A one-dimensional atom A₃BC with contact forces

The real line holds three bosons A of mass 1 and charge −1, one particle B of mass 2 and charge 1 and a fixed centre C of charge 1. H = Σpᵢ²/2mᵢ + Σgᵢⱼδ(xᵢ − xⱼ) over ten pairs (ħ = 1), with the charges' products g(AA) = 1, g(AB) = −1, g(AC) = −1 and g(BC) = 1. Is A₃BC stable, and where is the bottom E of its spectrum?

Decimal bounds are rounded outwards (lower ones down, upper ones up). Percentages come from the printed bounds.

A pair of reduced mass μ has the cusp exp(−κ|x|), with κ = −μg: κ(AA) = −1 × 1/2 = −1/2, κ(AB) = 1 × 2/3 = 2/3, κ(AC) = 1 × 1 = 1 and κ(BC) = −1 × 2 = −2. So AB is bound at −½ × 2/3 × 1 = −1/3 and AC is bound at −½ × 1 × 1 = −1/2.

Share each particle's kinetic energy equally among its attractive pairs (two for A, three for B), which then have reduced masses μ(AB) = 3/2 and μ(AC) = 2. Dropping the AA and BC repulsion leaves E ≥ −Σμg²/2 = −21/4 = −5.2500.

Barta: E is at least the least Hψ/ψ of any positive ψ. The product ψ of the ten cusps cancels every δ, and decays in each gap at the rate a = Σκ of the pairs spanning it. With vᵢ = −∂ᵢ ln ψ/mᵢ, the ten orderings up to reflection have
ordering | a | v | Hψ/ψ = −Σ½mv²
AAABC | 2/3, 7/3, 5, 1 | −2/3, −5/3, −8/3, 2, 0 | −55/6
AAACB | 2/3, 7/3, 5, 0 | −2/3, −5/3, −8/3, 0, 0 | −31/6
AABAC | 2/3, 7/3, −1/3, 1 | −2/3, −5/3, 4/3, −4/3, 0 | −77/18
AABCA | 2/3, 7/3, −1/3, 2/3 | −2/3, −5/3, 4/3, 0, 2/3 | −65/18
AACAB | 2/3, 7/3, −2/3, 0 | −2/3, −5/3, 0, −2/3, 0 | −11/6
AACBA | 2/3, 7/3, −2/3, 2/3 | −2/3, −5/3, 0, −2/3, 2/3 | −41/18
ABAAC | 2/3, −2/3, −1/3, 1 | −2/3, 2/3, −1/3, −4/3, 0 | −29/18
ABACA | 2/3, −2/3, −1/3, 2/3 | −2/3, 2/3, −1/3, 0, 2/3 | −17/18
ACAAB | 2/3, −1/3, −2/3, 0 | −2/3, 0, 1/3, −2/3, 0 | −1/2
BAAAC | 0, −2/3, −1/3, 1 | 0, 2/3, −1/3, −4/3, 0 | −7/6
The least value, in AAABC, proves E ≥ −55/6 ≥ −9.1667. The rate between AB and A₂C is −2/3, so ψ is not normalizable and is no trial state.

The v need not be a gradient. Squaring ∂ᵢ + mᵢvᵢ proves E ≥ −max Σ½mv² whenever the separation speeds of two neighbours, before and after their exchange, add up to at least −2g: −2 for AA, 2 for AB, 2 for AC and −2 for BC. The centre C keeps v = 0. The optimum rounds to this, with v reversed and negated in mirror images.
ordering | v | Σ½mv²
AAABC | 0.01, −0.39, −1.39, 0.9, 0 | 1.85215
AAACB | 0, −0.77, −1.77, 0, 0 | 1.8629
AABAC | −0.46, −1.46, −0.56, −0.85, 0 | 1.84645
AABCA | −0.19, −1.19, 0.69, 0, 1.15 | 1.86345
AACAB | −0.38, −1.38, 0, 0.23, 0.89 | 1.84295
AACBA | −0.5, −1.5, 0, −0.45, 0.89 | 1.84855
ABAAC | −1.14, −0.92, 0.18, −0.82, 0 | 1.8486
ABACA | −1.14, −0.62, −0.5, 0, 1.18 | 1.8554
ACAAB | −0.87, 0, 0.62, −0.38, 1.1 | 1.85285
BAAAC | −0.91, 0.87, −0.13, −1.13, 0 | 1.85345
In AABCA, for instance, AA has 2 × (−1) = −2, AB has 1.88 + 0.12 = 2 with ABACA, BC has −0.69 − 0.45 = −1.14 with AACBA and CA has 1.15 + 0.85 = 2 with AABAC. Hence E ≥ −1.86345.

For an upper bound, let the rate in a gap depend freely on the two groups that it separates: a = 0.79 for A–A₂BC, 1.3 for B–A₃C, 2.2 for C–A₃B, 2.2 for A₂–ABC, 0.87 for AB–A₂C, 1.2 for AC–A₂B and 4.2 for BC–A₃.
ordering | probability, rounded to sum to 1 | v | Σ½mv² | contacts Σga
AAABC | 0.0109 | −0.79, −1.41, −2, 1, 0 | 4.306 | 0.79 + 2.2 − 4.2 + 2.2 = 0.99
AAACB | 0.0185 | −0.79, −1.41, −2, 0, 0.65 | 3.729 | 0.79 + 2.2 − 4.2 + 1.3 = 0.09
AABAC | 0.0383 | −0.79, −1.41, 0.5, −1, 0 | 2.056 | 0.79 − 2.2 − 1.2 − 2.2 = −4.81
AABCA | 0.1066 | −0.79, −1.41, 0.5, 0, 0.79 | 1.868 | 0.79 − 2.2 + 1.2 − 0.79 = −1
AACAB | 0.0894 | −0.79, −1.41, 0, −0.43, 0.65 | 1.821 | 0.79 − 2.2 − 0.87 − 1.3 = −3.58
AACBA | 0.1471 | −0.79, −1.41, 0, 0.04, 0.79 | 1.620 | 0.79 − 2.2 + 0.87 − 0.79 = −1.33
ABAAC | 0.0968 | −0.79, −0.04, −0.33, −1, 0 | 0.8681 | −0.79 − 0.87 + 1.2 − 2.2 = −2.66
ABACA | 0.2697 | −0.79, −0.04, −0.33, 0, 0.79 | 0.6802 | −0.79 − 0.87 − 1.2 − 0.79 = −3.65
ACAAB | 0.1639 | −0.79, 0, 0.33, −0.43, 0.65 | 0.8815 | −0.79 − 1.2 + 0.87 − 1.3 = −2.42
BAAAC | 0.0588 | −0.65, 0.43, −0.33, −1, 0 | 1.069 | −1.3 + 0.87 + 1.2 − 2.2 = −1.43
The unrounded entries give E ≤ −1.2464, and sums of 3, 8 and 24 such functions, with identical particles told apart and then symmetrized, give −1.2723, −1.3326 and −1.3606 (4.3 s).

Against E ≤ −1.3606, relative gaps are 286% for shared kinetic energy, 574% for Barta and 36% for the unrounded v, whose bound is −1.8539 (30 ms). Dropping the AA repulsion lowers that to −3.096. Dropping the BC repulsion lowers that to −2.094.

The same bound on the fragments gives thresholds of at least −1.5435 for A + A₂BC, at least −1.0359 for AC + A₂B, at least −1.0279 for AB + A₂C, at least −0.9763 for A₂ + ABC, at least −0.7918 for B + A₃C, at least −0.6572 for C + A₃B and 0 for BC + A₃. The upper bound is not below the value for A + A₂BC, so stability is left open.